Bounds on Li₃H⁸⁺ (line with spacings R, 3R/2 and R, R = 1 bohr) carried over from other molecules

Two electrons move in the continuum around fixed nuclei: Li(1), Li(2), Li(3) and H lie on a line in that order, with spacings R, 3R/2 and R, where R = 1. In atomic units Ĥ = h₁ + h₂ + 1/r₁₂, with h = −∇²/2 − 3/r_Li(1) − 3/r_Li(2) − 3/r_Li(3) − 1/r_H. Energies omit the nuclear repulsion, 3/1 + 9/1 + 9/1.5 + 3/2.5 + 9/2.5 + 3/3.5 ≈ 23.657. The point group is C∞v, of whose rotations about the z axis only multiples of 45° are used to sort the states. How well do certified results for other charges and sizes bound the energy E of its lowest singlet and triplet, with no new integral?

Bounds are rounded outwards (lower ones down, upper ones up), with L/κ and its weighted sum rounded down and the cost of missing charge up. Percentages come from the printed numbers.

Let another molecule have the certified lower bound L, and fit on some of these centres when enlarged κ times. Scaling gives κT − ΣZ/r + 1/r₁₂ ≥ L/κ with its charges Z, where T is the kinetic energy. From a library of solved molecules of comparable charge and size, a linear program picks some, with weights w that use no more repulsion than Ĥ has (Σw ≤ 1), and leave a share t = 1 − Σwκ ≥ 0 of T. If charges totalling z are missing once w is rounded down, they and tT are bounded like a hydrogenic atom, which costs z²/t for singlets and 5z²/(8t) for triplets. Then E is at least Σ wL/κ less that cost. Each row names a molecule, its charges and the centres that it is put on, and κ is the first two centres' distance here over that in the molecule (rounded up if irrational). The linear program is run with molecules of up to two, three and then four centres, and a run is left out if it closes under a tenth of the remaining gap to the direct upper bound below.

singlets of diatomics | L | κ | Z at Li(1) | Z at Li(2) | Z at Li(3) | Z at H | L/κ | w
Li₂⁴⁺ (3, 3) on Li(1), Li(2) | −11.539 | 1/2 = 0.5 | 3 | 3 | 0 | 0 | −23.078 | 0.405
Li₂⁴⁺ (3, 3) on Li(3), H | −11.539 | 1/2 = 0.5 | 0 | 0 | 3 | 3 | −23.078 | 0.072
B₂⁸⁺ (5, 5) on Li(2), Li(3) | −29.508 | 1.5/2 = 0.75 | 0 | 5 | 5 | 0 | −39.344 | 0.081
N₂¹²⁺ (7, 7) on Li(1), Li(3) | −57.682 | 2.5/1.5 = 5/3 | 7 | 0 | 7 | 0 | −34.610 | 0.254
N₂¹²⁺ (7, 7) on Li(2), H | −57.682 | 2.5/1.5 = 5/3 | 0 | 7 | 0 | 7 | −34.610 | 0.111
O₂¹⁴⁺ (8, 8) on Li(2), Li(3) | −76.025 | 1.5/1.25 = 1.2 | 0 | 8 | 8 | 0 | −63.355 | 0.074
weighted sum |  | 59783/60000 | 2.993 | 2.989 | 2.991 | 0.993 | −31.5160 | 0.997

With z = 0.007 + 0.011 + 0.009 + 0.007 and t = 217/60000, E ≥ −31.5160 − 0.3197 = −31.8357.

singlets of up to four centres | L | κ | Z at Li(1) | Z at Li(2) | Z at Li(3) | Z at H | L/κ | w
Li₃He⁹⁺ (3, 3, 3, 2) on Li(1), Li(2), Li(3), H | −19.904 | 1/1 = 1 | 3 | 3 | 3 | 2 | −19.904 | 1
weighted sum |  | 1 | 3 | 3 | 3 | 2 | −19.9040 | 1

No charge is missing (and a surplus only lowers the bound), so E ≥ −19.9040. From above, the library's best singlet trial function for this shape, that of Li₂He₂⁸⁺ (3, 3, 2, 2) on Li(1), Li(2), Li(3), H, with κ = 1, has T ≤ 8.021, 1/r₁₂ ≤ 1.374 and Σ1/r ≥ 3.516 at Li(1), 4.533 at Li(2), 1.142 at Li(3) and 0.718 at H, so E ≤ 8.021 + (1.374 − 3·3.516 − 3·4.533 − 3·1.142 − 0.718) ≤ −18.896.

triplets of diatomics | L | κ | Z at Li(1) | Z at Li(2) | Z at Li(3) | Z at H | L/κ | w
Li₂⁴⁺ (3, 3) on Li(1), Li(2) | −11.508 | 1/2 = 0.5 | 3 | 3 | 0 | 0 | −23.016 | 0.405
Li₂⁴⁺ (3, 3) on Li(3), H | −11.508 | 1/2 = 0.5 | 0 | 0 | 3 | 3 | −23.016 | 0.072
B₂⁸⁺ (5, 5) on Li(2), Li(3) | −29.508 | 1.5/2 = 0.75 | 0 | 5 | 5 | 0 | −39.344 | 0.081
N₂¹²⁺ (7, 7) on Li(1), Li(3) | −57.681 | 2.5/1.5 = 5/3 | 7 | 0 | 7 | 0 | −34.609 | 0.254
N₂¹²⁺ (7, 7) on Li(2), H | −57.681 | 2.5/1.5 = 5/3 | 0 | 7 | 0 | 7 | −34.609 | 0.111
O₂¹⁴⁺ (8, 8) on Li(2), Li(3) | −76.024 | 1.5/1.25 = 1.2 | 0 | 8 | 8 | 0 | −63.354 | 0.074
weighted sum |  | 59783/60000 | 2.993 | 2.989 | 2.991 | 0.993 | −31.4860 | 0.997

With z = 0.007 + 0.011 + 0.009 + 0.007 and t = 217/60000, E ≥ −31.4860 − 0.1998 = −31.6858.

triplets of up to three centres | L | κ | Z at Li(1) | Z at Li(2) | Z at Li(3) | Z at H | L/κ | w
Li₂He⁶⁺ (3, 2, 3) on Li(1), Li(2), Li(3) | −14.622 | 1/1 = 1 | 3 | 2 | 3 | 0 | −14.622 | 6/11
Li₂He⁶⁺ (3, 2, 3) on H, Li(3), Li(2) | −14.622 | 1/1 = 1 | 0 | 3 | 2 | 3 | −14.622 | 3/44
CB⁹⁺ (6, 5) on Li(1), Li(2) | −38.546 | 1/1.25 = 0.8 | 6 | 5 | 0 | 0 | −48.183 | 3/44
NC¹¹⁺ (7, 6) on Li(1), Li(2) | −54.574 | 1/1 = 1 | 7 | 6 | 0 | 0 | −54.574 | 3/22
NC¹¹⁺ (7, 6) on H, Li(3) | −54.574 | 1/1 = 1 | 0 | 0 | 6 | 7 | −54.574 | 5/44
O₂¹⁴⁺ (8, 8) on Li(2), Li(3) | −76.024 | 1.5/1.25 = 1.2 | 0 | 8 | 8 | 0 | −63.354 | 3/44
weighted sum |  | 1 | 3 | 3 | 3 | 1 | −30.2209 | 1

No charge is missing, so E ≥ −30.2209.

triplets of up to four centres | L | κ | Z at Li(1) | Z at Li(2) | Z at Li(3) | Z at H | L/κ | w
Li₃He⁹⁺ (3, 3, 3, 2) on Li(1), Li(2), Li(3), H | −19.726 | 1/1 = 1 | 3 | 3 | 3 | 2 | −19.726 | 1
weighted sum |  | 1 | 3 | 3 | 3 | 2 | −19.7260 | 1

No charge is missing (and a surplus only lowers the bound), so E ≥ −19.7260. From above, the library's best triplet trial function for this shape, that of Li₃He⁹⁺ (3, 3, 3, 2) on Li(1), Li(2), Li(3), H, with κ = 1, has T ≤ 8.892, 1/r₁₂ ≤ 0.560 and Σ1/r ≥ 2.112 at Li(1), 3.139 at Li(2), 3.511 at Li(3) and 1.442 at H, so E ≤ 8.892 + (0.560 − 3·2.112 − 3·3.139 − 3·3.511 − 1.442) ≤ −18.276.

Solving this system directly shows the losses. In brackets is each bound's distance from the direct upper bound, relative to the ionization energy (the ion's ground energy, from a separate trial function, less this level's upper bound: −10.214 + 18.957 = 8.743 for ¹Σ⁺, −10.214 + 18.359 = 8.145 for ³Σ⁺):

spin | direct enclosure | direct, without electron repulsion | carried lower bounds | carried upper bound
singlet | [−18.95861, −18.95741] | −20.448 (17%) | −31.8357 (147%), −19.9040 (11%) | −18.896 (0.70%)
triplet | [−18.360508, −18.359728] | −18.986 (7.7%) | −31.6858 (164%), −30.2209 (146%), −19.7260 (17%) | −18.276 (1.0%)